Quantum Max Cut on a graph with 9 vertices and 15 edges, with weights

On 9 qubits, hᵢⱼ = (1 − SWAPᵢⱼ)/2 projects on a singlet. Bound the top eigenvalue λ of Σ w hᵢⱼ over the 15 edges:
w = 2 on 1–2, 1–4, 5–6, 5–7, 6–7
w = 1 on 2–3, 2–5, 3–4, 3–5, 4–5, 6–8, 6–9, 7–8, 7–9, 8–9

Bounds are rounded outwards (lower ones down, upper ones up). Percentages come from the printed bounds, and the share of λ that the matching achieves is rounded down.

Any state's score bounds λ from below. A maximum cut, {1,3,5,8,9} | {2,4,6,7}, misses 3–5, 6–7, 8–9, and scores 16/2 as a product state. Singlets on the matching 1–4, 2–3, 5–7, 6–9 leave 1/4 on the other edges, and score 6 + 14/4 = 9.5.

From above, a star of d edges has Σh ≤ (d+1)/2, so the positive parts of 2⟨h⟩ − 1 form a fractional matching. Its dual, yᵢ + yⱼ ≥ w with y = 2 on {1} and 1 on {3,5,6,7,9} (0 elsewhere), gives λ ≤ (20 + 7)/2 = 13.5.

Squares of Hermitian operators are nonnegative, and expand by h² = h and {hᵢⱼ, hᵢₖ} = (hᵢⱼ + hᵢₖ − hⱼₖ)/2. Images are under the 8 symmetries generated by (8 9), (6 7) and (2 4).
  (3 − 2(h₁₂ + h₁₄))² = 9 − 6(h₁₂ + h₁₄) − 2h₂₄, weight 45
  (5 − 3(h₁₂ + h₂₃) − 2h₂₅)² = 25 − 13.5(h₁₂ + h₂₃) − 10h₂₅ − 4.5h₁₃ − 3(h₁₅ + h₃₅), weight 12, 2 images
  (4 − (h₂₅ + h₃₅ + h₄₅) − 2(h₅₆ + h₅₇))² = 16 − 4(h₂₅ + h₃₅ + h₄₅) − 7(h₅₆ + h₅₇) − 0.5(h₂₃ + h₂₄ + h₃₄) − (h₂₆ + h₂₇ + h₃₆ + h₃₇ + h₄₆ + h₄₇) − 2h₆₇, weight 12
  (2 − (h₅₆ + h₆₇ + h₆₈ + h₆₉))² = 4 − 1.5(h₅₆ + h₆₇ + h₆₈ + h₆₉) − 0.5(h₅₇ + h₅₈ + h₅₉ + h₇₈ + h₇₉ + h₈₉), weight 72, 2 images
  (3 − 2(h₂₃ + h₂₅ + h₃₅))² = 9 − 6(h₂₃ + h₂₅ + h₃₅), weight 8, 2 images
  (3 − 2(h₅₆ + h₅₇ + h₆₇))² = 9 − 6(h₅₆ + h₅₇ + h₆₇), weight 34
  (3 − 2(h₆₈ + h₆₉ + h₈₉))² = 9 − 6(h₆₈ + h₆₉ + h₈₉), weight 12, 2 images
The weighted sum is ≥ 0, with constant 45×9 + 2×12×25 + 12×16 + 2×72×4 + 2×8×9 + 34×9 + 2×12×9 = 2439. Dropping non-edges, each coefficient of −h should reach 216w:
  1–2, 1–4: 45×6 + 12×13.5 = 432
  2–3, 3–4: 12×13.5 + 12×0.5 + 8×6 = 216
  2–5, 4–5: 12×10 + 12×4 + 8×6 = 216
  3–5: 2×12×3 + 12×4 + 2×8×6 = 216
  5–6, 5–7: 12×7 + 72×1.5 + 72×0.5 + 34×6 = 432
  6–7: 12×2 + 2×72×1.5 + 34×6 = 444
  6–8, 6–9, 7–8, 7–9: 72×1.5 + 72×0.5 + 12×6 = 216
  8–9: 2×72×0.5 + 2×12×6 = 216
So λ ≤ 2439/216 < 11.2917.

Diagonalization certifies 10.71311 ≤ λ ≤ 10.71312. Measured from the lower end, the stars are 26% off and these squares 5.4%. At level k of a hierarchy, a semidefinite program finds the best sum of squares of degree-k polynomials in Paulis or swaps:
  Pauli level 1 (18 moments): λ ≤ 14.0001, 31% off
  swap level 1 (129 moments): λ ≤ 10.8424, 1.2% off
  Pauli level 2 (129 moments, 0.1 s): λ ≤ 10.7591, 0.43% off
  swap level 1 plus products of two edges (267 moments, 0.4 s): λ ≤ 10.71312, <0.001% off

Uncertified ⟨h⟩ at swap level 1 (in brackets, the top eigenstate), for one edge of each symmetry class: 0.74 (0.74) on 1–2, 0.69 (0.75) on 2–3, 0.43 (0.34) on 2–5, 0.21 (0.18) on 3–5, 0.65 (0.72) on 5–6, 0.19 (0.00) on 6–7, 0.55 (0.63) on 6–8, 0.25 (0.00) on 8–9. The relaxation puts 12.194 on the 36 pairs within {1…9}, where a total spin ≥ 1/2 allows (9 − 1)(9 + 3)/8 = 12. That constraint alone gives 10.8220, closing 16% of the gap.

Total spin 9/2 scores 0. For each lower total spin S, the top eigenvalue, and its bound from swap level 1 with ⟨hS²⟩ = S(S+1)⟨h⟩ imposed:
  S = 7/2, irrep [8,1], dimension 9 − 1 = 8: x/2 ≈ 4.634, where x⁴ − 20x³ + 128x² − 280x + 144 = 0; bound 4.635
  S = 5/2, irrep [7,2], dimension 36 − 9 = 27: 7.787; bound 7.931
  S = 3/2, irrep [6,3], dimension 84 − 36 = 48: 9.539; bound 9.849
  S = 1/2, irrep [5,4], dimension 126 − 84 = 42: 10.713; bound 10.822
Only S = 1/2 has a bound reaching λ.

By the printed squares alone, the matching achieves 9.5/11.2917 ≥ 84.1% of λ.